Low levels of a Coulomb-plus-square-root potential for bottom–charm mesons, bounded by tangent power laws

In the continuum in three dimensions, H = −0.4∇² + V(r), in GeV and GeV⁻¹, for a reduced mass of 1.25, with V(r) = −0.2/r + 0.7√r. A level (n,ℓ) has n radial nodes and angular momentum ℓ. Bound (0,0), (0,1), (0,2), (0,3), (2,0), (0,4), (2,1), (1,3) and (3,0), with errors relative to each level's kinetic energy.

Bounds are rounded outwards (lower ones down, upper ones up). Errors and gaps come from the printed numbers.

Here V′ = 0.2/r² + 0.35/√r is positive, and V″ = −0.4/r³ − 0.175/r^(3/2). If V is a convex function of h(r), each tangent c + a h lies below V and bounds every level from below, by min–max. Concavity gives upper bounds. Any contact radius t is valid. The tables round the best t, and give the tangent's a and c, the level in the potential a h, and the bound that results. Errors are measured from the middle of the node count's intervals, in the last table.

For h = −1/r, rV″ + 2V′ = 0.525/√r is positive, so V is convex in h. Then a = 0.2 + 0.35t^(3/2) and c = 1.05√t. The Coulomb levels give E ≥ c − 0.625a²/N², with N = n + ℓ + 1. This is best where t³V′ = 0.2t + 0.35t^(5/2) equals 0.8N².
level | N | t | a | c | level of a h | lower | error
(0,0) | 1 | 1.21 | 0.6659 | 1.1550 | −0.2771 | 0.877 | 38%
(0,1) | 2 | 2.3 | 1.42084 | 1.59240 | −0.31544 | 1.276 | 24%
(0,2) | 3 | 3.2 | 2.2035 | 1.8783 | −0.3372 | 1.541 | 17%
(0,3) | 4 | 4.1 | 3.106 | 2.1261 | −0.3768 | 1.749 | 13%
(2,0) | 3 | 3.2 | 2.2035 | 1.8783 | −0.3372 | 1.541 | 73%
(0,4) | 5 | 4.9 | 3.9963 | 2.3243 | −0.3993 | 1.925 | 11%
(2,1) | 4 | 4.1 | 3.106 | 2.1261 | −0.3768 | 1.749 | 59%
(1,3) | 5 | 4.9 | 3.9963 | 2.3243 | −0.3993 | 1.925 | 31%
(3,0) | 4 | 4.1 | 3.106 | 2.1261 | −0.3768 | 1.749 | 78%

For h = r², rV″ − V′ = −0.6/r² − 0.525/√r is negative, so V is concave in h. Then a = 0.1/t³ + 0.175/t^(3/2) and c = 0.525√t − 0.3/t. The oscillator gives E ≤ c + M√(0.4a), with M = 4n + 2ℓ + 3. This is best where t³V′ = 0.2t + 0.35t^(5/2) equals 0.2M².
level | M | t | a | c | level of a h | upper | error
(0,0) | 3 | 1.76 | 0.09329 | 0.5260 | 0.5795 | 1.106 | 39%
(0,1) | 5 | 2.8 | 0.04191 | 0.7714 | 0.6474 | 1.419 | 20%
(0,2) | 7 | 3.7 | 0.02656 | 0.9288 | 0.7215 | 1.651 | 14%
(0,3) | 9 | 4.5 | 0.01943 | 1.0470 | 0.7934 | 1.841 | 10%
(2,0) | 11 | 5.3 | 0.015014 | 1.1520 | 0.8525 | 2.005 | 40%
(0,4) | 11 | 5.3 | 0.015014 | 1.1520 | 0.8525 | 2.005 | 8.3%
(2,1) | 13 | 6.1 | 0.012056 | 1.2475 | 0.9028 | 2.151 | 34%
(1,3) | 13 | 6.1 | 0.012056 | 1.2475 | 0.9028 | 2.151 | 21%
(3,0) | 15 | 6.9 | 0.009960 | 1.3356 | 0.9468 | 2.283 | 39%

For h = √r, rV″ + V′/2 = −0.3/r² is negative, so V is concave in h. Then a = 0.4/t^(3/2) + 0.7 and c = −0.6/t. By scaling, E ≤ c + 0.4ε(2.5a)^(4/5), where ε is a node-count bound for −∇² + √r.
level | ε | t | a | c | level of a h | upper | error
(0,0) | 1.8334 | 1.55 | 0.90728 | −0.3871 | 1.4121 | 1.025 | 11%
(0,1) | 2.3005 | 2.6 | 0.7954113 | −0.23077 | 1.59481 | 1.3641 | 3.0%
(0,2) | 2.6576 | 3.5 | 0.761088 | −0.17143 | 1.77848 | 1.6071 | 1.3%
(0,3) | 2.9545 | 4.4 | 0.743339 | −0.13636 | 1.94020 | 1.8039 | 0.74%
(2,0) | 3.0512 | 4.7 | 0.73926 | −0.1277 | 1.9949 | 1.868 | 6.6%
(0,4) | 3.2124 | 5.2 | 0.733733 | −0.11538 | 2.08772 | 1.9724 | 0.47%
(2,1) | 3.2859 | 5.4 | 0.73188 | −0.1111 | 2.1312 | 2.021 | 3.5%
(1,3) | 3.3576 | 5.7 | 0.729393 | −0.10526 | 2.17175 | 2.0665 | 1.3%
(3,0) | 3.4522 | 6 | 0.72722 | −0.1000 | 2.2276 | 2.128 | 5.1%

A validated node count gives the true levels. They are shown with the gap between the best bounds above, the uncertified kinetic energy and mean radius, and the local power 1 + rV″/V′ there:
level | E between | envelope gap | ⟨T⟩ | ⟨r⟩ | power
(0,0) | 0.9906 and 0.9907 | 49% | 0.299 | 1.61 | 0.17
(0,1) | 1.35427 and 1.35428 | 27% | 0.324 | 2.64 | 0.32
(0,2) | 1.60233 and 1.60234 | 18% | 0.358 | 3.57 | 0.38
(0,3) | 1.80100 and 1.80101 | 14% | 0.389 | 4.43 | 0.41
(2,0) | 1.8409 and 1.8410 | 80% | 0.410 | 4.91 | 0.43
(0,4) | 1.97042 and 1.97043 | 11% | 0.418 | 5.25 | 0.43
(2,1) | 2.0059 and 2.0060 | 63% | 0.432 | 5.72 | 0.44
(1,3) | 2.06097 and 2.06098 | 32% | 0.437 | 5.87 | 0.44
(3,0) | 2.1046 and 2.1047 | 83% | 0.455 | 6.35 | 0.45

Of the eight steps between these levels in order of energy, the envelopes prove (0,0) < (0,1), (0,1) < (0,2), (0,2) < (0,3) and (2,0) < (0,4). Convexity in −1/r itself (Baumgartner–Grosse–Martin) puts (1,3) above (0,4) and (3,0) above (2,1), in fact by 0.091 and 0.099. Concavity in r² puts (2,1) below (1,3), in fact by 0.055.